Choosing moments to bound the energy of a C₁₄H₁₄ non-Kekulé diradical with one hexagon in the Hubbard model

The molecule is C₁₄H₁₄, with the SMILES [CH2]C(=C)C(=C)c1c([CH2])cccc1C=C. Its 14 carbons, numbered in that order, have one π orbital each, and the 14 bonds are 1–2–3, 4–5, 6–7–8, 9–10–11–12–13–14, 2–4, 4–6, 6–12 and 7–9. The Hamiltonian is H = −t Σ hᵢⱼ + U Σ nᵢ↑nᵢ↓, where hᵢⱼ = Σσ (c†ᵢσ cⱼσ + h.c.) hops along a bond. Here t = 1 and U = 6, so energies are in units of t.

E₀ is the lowest energy of this finite lattice model with 14 π electrons. Which of 11 families of constraints raise a lower bound on it most?

Bounds are rounded outwards (lower ones down, upper ones up). Unless stated otherwise, gaps and percentages come from the printed numbers.

The Hückel levels are ±2.372, ±1.858, ±1.533, ±1.212, ±0.896, ±0.545 and 0 (twice), so 14 free electrons leave an open shell, with two in the two orbitals at 0, at a total of −16.83. With the interaction, the best determinant found, which breaks spin symmetry with |n↑ − n↓| up to 0.95, gives E₀ ≤ −4.4964, and a matrix-product state of bond dimension 200 gives E₀ ≤ −5.7277. Their difference, 1.2313, serves as the correlation energy.

A ground state makes the matrix ⟨A†B⟩ positive semidefinite for A, B in any list of operators, and has ⟨A†(Σnᵢ − 14)⟩ = 0, so the least ⟨H⟩ under these conditions is a lower bound. The first list has 1, cᵢσ, nᵢ, nᵢ↑nᵢ↓, cᵢ↑cᵢ↓, the spins Sᵢ and their adjoints. Averaging over spin rotations, particle–hole conjugation and the symmetry (1↔3) leaves 371 unknown moments, and the bound is −16.8336, which up to rounding is no better than dropping the interaction. No state has the optimal moments found. They make atom 2 empty, single and double with probabilities p₀ = 0.000, p₁ = 1.000 and p₂ = 0.000, for which Cauchy–Schwarz limits √(⟨h₁₂⟩² + ⟨h₂₃⟩² + ⟨h₂₄⟩²) to √(8p₁)(√p₀ + √p₂) = 0.00, yet they have √(1.322² + 1.322² + 0.701²) = 2.00.

At atom 2 the equations of motion are
  [c₂↑, H] = −c₁↑ − c₃↑ − c₄↑ + 6n₂↓c₂↑,
  [n₂↓c₂↑, H] = 6n₂↓c₂↑ − (n₂↓c₁↑ − S⁻₂c₁↓ + c†₁↓c₂↑c₂↓) − (n₂↓c₃↑ − S⁻₂c₃↓ + c†₃↓c₂↑c₂↓) − (n₂↓c₄↑ − S⁻₂c₄↓ + c†₄↓c₂↑c₂↓).
They suggest some of these 11 candidates, each taken together with adjoints, spin-rotated images and i ↔ j:
- Hubbard operators: nᵢ↓cᵢ↑ on the 14 atoms
- spin-flip hops: c†ᵢ↑cⱼ↓ on the 14 bonds
- triplet pairs: cᵢ↑cⱼ↑ on the 14 bonds
- spin-dressed electrons: Sᶻᵢcⱼ↑ + S⁻ᵢcⱼ↓ on the 14 bonds
- charge-dressed electrons: nᵢcⱼ↑ on the 14 bonds
- pair-dressed holes: c†ⱼ↓cᵢ↑cᵢ↓ on the 14 bonds
- exchange operators: Sᵢ·Sⱼ on the 14 bonds
- assisted hops: Σσ (nᵢ,−σ − ½)c†ᵢσ cⱼσ on the 14 bonds
- distant charge dressings: nᵢcₖ↑ on the 19 pairs i, k two bonds apart
- distant pair dressings: c†ₖ↓cᵢ↑cᵢ↓ on the 19 pairs i, k two bonds apart
- three-site density matrices: ρ ⪰ 0 on the 19 connected triples

Each round tries every candidate left. The table gives the share of the remaining gap that it closes, and the best is kept. A row ends when its family is kept, and too large means over 3500 moments. Nothing tried in round 6 reaches 2%, so we stop there. Figures for sets whose bounds aren't printed use unrounded values.

candidate | round 1 | round 2 | round 3 | round 4 | round 5 | round 6
Hubbard operators | 87%
spin-flip hops | 2% | 0% | 14% | 0% | 0% | 0%
triplet pairs | 0% | 0% | 0% | 0% | 0% | 0%
spin-dressed electrons | 0% | 55%
charge-dressed electrons | 72% | 19% | 3% | 9% | 11%
pair-dressed holes | 57% | 6% | 1% | 13%
exchange operators | 0% | 0% | 0% | 0% | 0% | 0%
assisted hops | 55% | 0% | 0% | 1% | 1% | too large
distant charge dressings | 0% | 3% | 1% | 2% | 5% | too large
distant pair dressings | 0% | 1% | 1% | 3% | 6% | too large
three-site density matrices | 81% | 28% | 47%

round | added | moments | largest block | seconds for the kept set | E₀ ≥ | gap/correlation energy
1 | Hubbard operators | 486 | 26 | 0.1 | −7.2229 | 121%
2 | spin-dressed electrons | 914 | 52 | 0.5 | −6.4003 | 55%
3 | three-site density matrices | 1426 | 52 | 3.2 | −6.0875 | 29%
4 | pair-dressed holes | 2010 | 78 | 5.6 | −6.0422 | 26%
5 | charge-dressed electrons | 2838 | 104 | 17 | −6.0072 | 23%

The spin-dressed electrons work together with the Hubbard operators: they raise the bound by under 0.001 in round 1, but by 0.8226 in round 2. Once the Hubbard operators are in, the gain from three-site density matrices falls from 9.014 to 0.412. Leaving one family out of the final set multiplies its gap by 2.4 (Hubbard operators), 2.3 (spin-dressed electrons), 2.0 (three-site density matrices), 1.17 (pair-dressed holes) and 1.13 (charge-dressed electrons).

Here are some uncertified moments of the optima found, beside the symmetry-averaged trial state's. Spin correlations are left out where the energy needn't fix them yet.

moment | round 1 | round 2 | round 5 | trial state
⟨n₁↑n₁↓⟩ | 0.030 | 0.032 | 0.033 | 0.032
⟨n₂↑n₂↓⟩ | 0.081 | 0.076 | 0.076 | 0.075
⟨n₄↑n₄↓⟩ | 0.076 | 0.075 | 0.076 | 0.074
⟨n₅↑n₅↓⟩ | 0.032 | 0.035 | 0.037 | 0.038
⟨n₆↑n₆↓⟩ | 0.070 | 0.074 | 0.079 | 0.074
⟨n₇↑n₇↓⟩ | 0.080 | 0.077 | 0.078 | 0.078
⟨n₈↑n₈↓⟩ | 0.031 | 0.032 | 0.032 | 0.033
⟨h₁₂⟩ | 0.900 | 0.826 | 0.799 | 0.795
⟨h₂₄⟩ | 0.713 | 0.627 | 0.564 | 0.531
⟨h₄₅⟩ | 0.930 | 0.896 | 0.884 | 0.927
⟨h₄₆⟩ | 0.757 | 0.703 | 0.700 | 0.596
⟨h₆₇⟩ | 0.758 | 0.711 | 0.699 | 0.654
⟨h₆,₁₂⟩ | 0.776 | 0.772 | 0.785 | 0.729
⟨h₇₈⟩ | 0.908 | 0.815 | 0.786 | 0.812
⟨S₁·S₂⟩ | – | −0.444 | −0.399 | −0.400
⟨S₂·S₄⟩ | – | −0.299 | −0.184 | −0.174
⟨S₄·S₅⟩ | – | −0.499 | −0.468 | −0.504
⟨S₄·S₆⟩ | – | −0.344 | −0.279 | −0.218
⟨S₆·S₇⟩ | – | −0.339 | −0.266 | −0.249
⟨S₆·S₁₂⟩ | – | −0.384 | −0.333 | −0.305

With the multipliers checked in interval arithmetic, the families kept give −6.0072 ≤ E₀ ≤ −5.7277. For other values of U, here is the bracket with the first list and Hubbard operators, and the share of it that one more family closes.

U | 1 | 2 | 4 | 8 | 16
E₀ ≤ | −13.811 | −11.331 | −7.811 | −4.463 | −2.324
E₀ ≥ | −14.163 | −12.077 | −9.137 | −5.912 | −3.322
spin-flip hops | 0% | 0% | 0% | 0% | 0%
triplet pairs | 0% | 0% | 0% | 0% | 0%
spin-dressed electrons | 59% | 58% | 56% | 56% | 59%
charge-dressed electrons | 15% | 17% | 18% | 20% | 17%
pair-dressed holes | 10% | 9% | 7% | 5% | 2%
exchange operators | 0% | 0% | 0% | 0% | 0%
assisted hops | 0% | 0% | 0% | 0% | 0%
distant charge dressings | 19% | 11% | 5% | 1% | 0.3%
distant pair dressings | 14% | 7% | 2% | 1% | 0.1%
three-site density matrices | 26% | 23% | 24% | 30% | 34%